Counting the levels of a sum of two powers

In the continuum in three dimensions, H = −∇² + V(r) (ħ = 1, mass ½), with V(r) = r^(5/2) + 4r. For E = 36, 28 and 20, limit the number N(ℓ) of levels below E with angular momentum ℓ, and the total Σ(2ℓ + 1)N(ℓ).

Limits and their constants are rounded outwards to the digits shown (lower ones down, upper ones up), before being turned into whole counts. The tables' limits and the percentages come from the printed numbers.

In t = ln r, N(ℓ) counts the levels of −d²/dt² − q below −λ², where λ = ℓ + ½ and q = r²(E − V). At E = 36, q = 36r² − 4r³ − r^(9/2), which peaks at r ≈ 2.5 and vanishes at 3.45. As q ≤ 100.88 ≤ 10.5², only ℓ ≤ 9 can count (Hardy). Each nodal interval needs its own share of ∫q₊^p dt, where q₊ = max(q, 0) (Bargmann for p = 1, otherwise Glaser–Martin–Grosse–Thirring):
∫q₊ dt ≈ 101.02, times 1/2, gives N ≤ 50.51/λ
∫q₊² dt ≈ 6771.3, times 3/16, gives N ≤ 1270/λ³
∫q₊⁴ dt ≈ 4.7129×10⁷, times 945/8192, gives N ≤ 5437000/λ⁷
∫√q₊ dt ≈ 15.844, times 2/π, gives N ≤ 10.09, as V is monotonic (Calogero–Cohn)
Solvable wells in t, with y ∝ r^b, give both limits. Morse's c + A(2y − y²) has ⌈(√A − √(λ² − c))/|b| − ½⌉ levels. A negative count means none. Interval arithmetic proves:
(a) Aimed at ℓ = 0, y = (r/2.5)^(5/2) allows q ≥ 100(2y − y²), so N ≥ ⌈3.500 − 2λ/5⌉.
(b) Aimed at ℓ = 0, y = (r/2.5)² allows q ≤ 0.01 + 110(2y − y²), so N ≤ ⌈4.745 − √(λ² − 0.01)/2⌉.
The table has the three integral limits that depend on λ, which are to be rounded down, and the lettered ones, which are to be rounded up. Then come the range that all the limits prove, Calogero and Cohn's included, and the true N from a validated node count.
ℓ | p=1 | p=2 | p=4 | (a) | (b) | proved | N
0 | 101.1 | 10200 | 696000000 | 3.30 | 4.51 | 4–5 | 5
1 | 33.7 | 377 | 319000 | 2.90 | 3.997 | 3–4 | 4
2 | 20.3 | 81.3 | 8910 | 2.50 | 3.50 | 3–4 | 4
3 | 14.5 | 29.7 | 846 | 2.10 | 2.996 | 3 | 3
4 | 11.3 | 13.94 | 146 | 1.70 | 2.50 | 2–3 | 3
5 | 9.19 | 7.64 | 35.8 | 1.30 | 1.996 | 2 | 2
6 | 7.78 | 4.63 | 11.1 | 0.90 | 1.50 | 1–2 | 2
7 | 6.74 | 3.02 | 4.08 | 0.50 | 0.996 | 1 | 1
8 | 5.95 | 2.07 | 1.70 | 0.10 | 0.50 | 1 | 1
9 | 5.32 | 1.49 | 0.78 | −0.30 | −0.004 | 0 | 0
The total, 165, is bracketed by 4 + 9 + 15 + 21 + 18 + 22 + 13 + 15 + 17 = 134 and 5 + 12 + 20 + 21 + 27 + 22 + 26 + 15 + 17 = 165. For ℓ ≤ 9, Bargmann alone allows 957, and all the integrals 441. Numerically, as λ rises from ½, N drops at λ ≈ 1.08, 3.06, 5.04, 7.03 and 9.04. These have Σλ ≈ 25.25 and Σλ³ ≈ 1244, which are 50% and 98% of their Lieb–Thirring limits, 50.51 and 1270.

At E = 28, q = 28r² − 4r³ − r^(9/2), which peaks at r ≈ 2.1 and vanishes at 3.02. As q ≤ 58.35 ≤ 8.5², only ℓ ≤ 7 can count. The integrals are about 58.838, 2282.8, 5317900 and 12.120, so N ≤ 29.42/λ, 428.1/λ³, 613500/λ⁷ and 7.72.
(a) Aimed at ℓ = 0, y = (r/2.1)^(5/2) allows q ≥ 58(2y − y²), so N ≥ ⌈2.546 − 2λ/5⌉.
(b) Aimed at ℓ = 0, y = (r/2.2)² allows q ≤ 0.06 + 64(2y − y²), so N ≤ ⌈3.500 − √(λ² − 0.06)/2⌉.
ℓ | p=1 | p=2 | p=4 | (a) | (b) | proved | N
0 | 58.9 | 3430 | 78600000 | 2.34 | 3.29 | 3–4 | 4
1 | 19.7 | 127 | 36000 | 1.94 | 2.77 | 2–3 | 3
2 | 11.8 | 27.4 | 1010 | 1.54 | 2.26 | 2–3 | 3
3 | 8.41 | 9.99 | 95.4 | 1.14 | 1.76 | 2 | 2
4 | 6.54 | 4.70 | 16.5 | 0.74 | 1.26 | 1–2 | 2
5 | 5.35 | 2.58 | 4.03 | 0.34 | 0.76 | 1 | 1
6 | 4.53 | 1.56 | 1.26 | −0.06 | 0.26 | 0–1 | 1
7 | 3.93 | 1.02 | 0.46 | −0.46 | −0.24 | 0 | 0
The total, 84, is bracketed by 3 + 6 + 10 + 14 + 9 + 11 = 53 and 4 + 9 + 15 + 14 + 18 + 11 + 13 = 84.

At E = 20, q = 20r² − 4r³ − r^(9/2), which peaks at r ≈ 1.8 and vanishes at 2.51. As q ≤ 27.42 ≤ 5.5², only ℓ ≤ 4 can count. The integrals are about 27.943, 510.026, 262520 and 8.3807, so N ≤ 13.98/λ, 95.63/λ³, 30290/λ⁷ and 5.34.
(a) Aimed at ℓ = 0, y = (r/1.8)^(5/2) allows q ≥ 27(2y − y²), so N ≥ ⌈1.578 − 2λ/5⌉.
(b) Aimed at ℓ = 0, y = (r/1.8)² allows q ≤ 0.05 + 30(2y − y²), so N ≤ ⌈2.239 − √(λ² − 0.05)/2⌉.
ℓ | p=1 | p=2 | p=4 | (a) | (b) | proved | N
0 | 27.96 | 766 | 3880000 | 1.37 | 2.02 | 2–3 | 2
1 | 9.32 | 28.4 | 1780 | 0.97 | 1.50 | 1–2 | 2
2 | 5.60 | 6.13 | 49.7 | 0.57 | 0.995 | 1 | 1
3 | 3.995 | 2.24 | 4.71 | 0.17 | 0.50 | 1 | 1
4 | 3.11 | 1.05 | 0.82 | −0.23 | −0.008 | 0 | 0
The total, 20, is bracketed by 2 + 3 + 5 + 7 = 17 and 3 + 6 + 5 + 7 = 21.